Closed-walk bounds for the Γ-matrix Kitaev model on a five-coordinated trigonal net, K = (1, 1, 1)

Spins 3/2, each with five anticommuting Hermitian matrices Γ that square to 1, sit on an infinite five-coordinated trigonal net. Its 3D cell has six sites (A1 to A6), and A4(1,0,0) is A4 shifted by (1,0,0) cells. Each cell's 15 bonds form three symmetry classes:
class 1, K₁ = 1: A1–A4, A1–A6, A2–A3, A2–A5, A3–A5, A4–A6 (making triangles)
class 2, K₂ = 1: A1–A4(1,0,0), A1–A6(0,0,1), A2–A3(−1,0,0), A2–A5(0,0,−1), A3–A5(0,−1,0), A4–A6(0,1,0) (making chains)
class 3, K₃ = 1: A1–A2, A3–A4(1,0,1), A5–A6(0,1,1) (making dimers)
A site uses a different Γ for each of its bonds in H = Σ K ΓᵢΓⱼ. Bound the ground-state energy per site, e, without assuming a flux sector.

Bounds are rounded outwards (lower ones down, upper ones up), and any percentage after “over” down. Gaps come from the printed bounds.

Kitaev's mapping turns H into free Majorana fermions with conserved bond signs uᵢⱼ = −uⱼᵢ = ±1. For the best signs, e = −⟨|ε|⟩/2, averaged over the eigenvalues ε of Mᵢⱼ = iKuᵢⱼ. Row sums show |ε| ≤ 5. The moments μₙ = ⟨εⁿ⟩ count closed walks, and odd loops cancel against their reverses. Let w₁, w₂, w₃, w₄ be the mean product of iu around these loops, from −1 (π flux) to 1:
w₁: A1–A2–A5(0,0,−1)–A6(0,1,0)–A4–A6, six hexagons a cell
w₂: A1–A4–A6(0,1,0)–A5(0,0,−1)–A3(0,0,−1)–A4(1,0,0), six hexagons a cell
w₃: A1–A2–A3–A2(1,0,0)–A1(1,0,0)–A4(1,0,0), three hexagons a cell
w₄: A1–A2–A5–A2(0,0,1)–A1(0,0,1)–A6(0,0,1), three hexagons a cell
With ΣK² = 5 at A1,
  μ₂ = 5
  μ₄ = 45
  μ₆ = 483 + 12w₁ + 12w₂ + 6w₃ + 6w₄
  μ₈ = 5661 + 368w₁ + 384w₂ + 192w₃ + 192w₄ + 264v
where −1 ≤ v ≤ 1 averages the 99 further loops a cell that 8 steps can trace.

Cauchy–Schwarz gives e ≥ −√μ₂/2 ≥ −1.1181. An even polynomial that touches t = |ε| from above at 3/2 and 7/2 uses more:
  53361 + 36892t² − 2192t⁴ + 64t⁶ − 84000t = (2t − 3)²(2t − 7)²(121 + 40t + 4t²) ≥ 0.
Averaging gives 84000⟨|ε|⟩ ≤ 170093 + 768w₁ + 768w₂ + 384w₃ + 384w₄, which is at most 172397, at w₁ = 1, w₂ = 1, w₃ = 1 and w₄ = 1. So e ≥ −172397/168000 > −1.0262.

For a trial sector, take u = 1 along each bond as listed, but −1 on A1–A4, A2–A3, A3–A5, A1–A4(1,0,0), A2–A3(−1,0,0), A4–A6(0,1,0), A3(0,0,1)–A5(0,0,1) and A4(0,0,1)–A6(0,1,1), repeated by (1,1,0), (1,0,−1) and (0,1,−1). Then w₁ = 1, w₂ = 1, w₃ = 1 and w₄ = 1, and this sector has μ₄ = 45 and μ₆ = 519. Hölder's inequality gives e ≤ −√(μ₂³/μ₄)/2 ≤ −0.8333, and polynomials under |ε| of degree 8 and 32 give −0.9428 and −0.9978. An uncertified band sum is −1.0001.

Any even polynomial above |ε| on [0, 5] bounds e from below once every loop is given its worst flux. A linear program picks one of each degree, and Sturm's theorem checks it. The last two columns describe the uncertified optimum, and like the gap they use the loop relations.
degree | loop types | e ≥ | with loop relations | relative gap to −0.9978 | touches at t | w₁, w₂, w₃, w₄
2 | 0 | −1.1181 | −1.1181 | 12% | 2.2 | –
4 | 0 | −1.0715 | −1.0715 | 7.4% | 2.0, 5.0 | –
6 | 4 | −1.0262 | −1.0262 | 2.8% | 1.5, 3.5 | 1, 1, 1, 1
8 | 24 | −1.0237 | −1.0205 | 2.3% | 1.4, 3.4, 5.0 | 1, 1, 1, 1
10 | 154 | −1.0229 | −1.0088 | 1.1% | 1.1, 2.6, 3.8 | 1, 1, 1, 1
The 2025 loop relations at degree 10 are among the linear inequalities that follow when two loops' signs fix that of a third.

The best lower bound is the table's entry for degree 10 with loop relations, from a separate polynomial that isn't printed. So −1.0088 ≤ e ≤ −0.9978. At degree 10 with the loop relations, w₁ ≤ −0.54 would force e ≥ −0.9976, so over 23% of those hexagons have zero flux; and w₂ ≤ −0.63 would force e ≥ −0.9976, so over 18% of those hexagons have zero flux. The 0.011 between the bounds is too wide for this energy argument to fix the sign of w₁, w₂ or w₃. Only w₁, w₂ and w₃ were tested in this way.